Sums of squares for a spin-½ chain with XIZ, YXY and ZX terms

Each site n ∈ ℤ has a spin ½, with Pauli matrices Xₙ, Yₙ, Zₙ, and

H = Σₙ [XₙZₙ₊₂ + 0.5 YₙXₙ₊₁Yₙ₊₂ + 2 ZₙXₙ₊₁].

Bound the ground-state energy per site, e, by writing H as a constant plus squares.

Bounds are rounded outwards (lower ones down, upper ones up), but values after ≈ are rounded to the nearest. Gaps come from the printed numbers.

Term by term, e ≥ −3.5. Anticommuting terms do better, with a term shared among its translates where that helps: (X₁Z₃ + Z₁X₂ + 0.5Y₂X₃Y₄ + Z₂X₃)² = 3.25, so e ≥ −√3.25 ≥ −1.803.

A square A†A has a nonnegative mean, and a Pauli string's lies in [−1, 1]. Write ≃ for equality once summed over translates.
A = 7 + 4Z₁X₂ + 4Z₂X₃ + 4X₁Z₃ + 2Y₂X₃Y₄ has A†A = 101 + 56Z₁X₂ + 56Z₂X₃ + 56X₁Z₃ + 28Y₂X₃Y₄ ≃ 101 + 112Z₁X₂ + 56X₁Z₃ + 28Y₁X₂Y₃.
The summand of H is then ≃ (1/56) A†A − 101/56, so e ≥ −101/56 ≈ −1.8036. That does no better than the anticommuting sets.

Matrix-product states of bond dimension χ give e ≤ −1.648 (χ = 2), −1.687 (χ = 4) and −1.690 (χ = 8 to 32). The best product state found has −1.500, which puts the correlation energy at about 0.190. Gaps to −1.690 below are fractions of that.

A semidefinite program finds the best squares built from all strings, of limited length, in a window of sites, with leftover terms of H bounded by their size:

most factors | most sites spanned | window | strings | e ≥ | gap | time
1 | 1 | 4 | 13 | −3.5 | 953% | 0.01 s
1 | 1 | 12 | 37 | −3.5 | 953% | 0.02 s
2 | 2 | 4 | 40 | −1.983 | 154% | 0.03 s
2 | 2 | 10 | 112 | −1.971 | 148% | 0.3 s
2 | 3 | 6 | 100 | −1.810 | 63% | 0.2 s
3 | 3 | 4 | 112 | −1.800 | 58% | 0.2 s
3 | 3 | 6 | 208 | −1.777 | 46% | 2 s
2 | 3 | 10 | 184 | −1.805 | 61% | 2 s

So −1.777 ≤ e ≤ −1.690. The lower bound comes from the row (3, 3, 6), by a separate certificate that is not printed.

uncertified mean | best row's optimum | trial state
XₙZₙ₊₂ | −0.564 | −0.484
YₙXₙ₊₁Yₙ₊₂ | −0.177 | −0.174
ZₙXₙ₊₁ | −0.562 | −0.560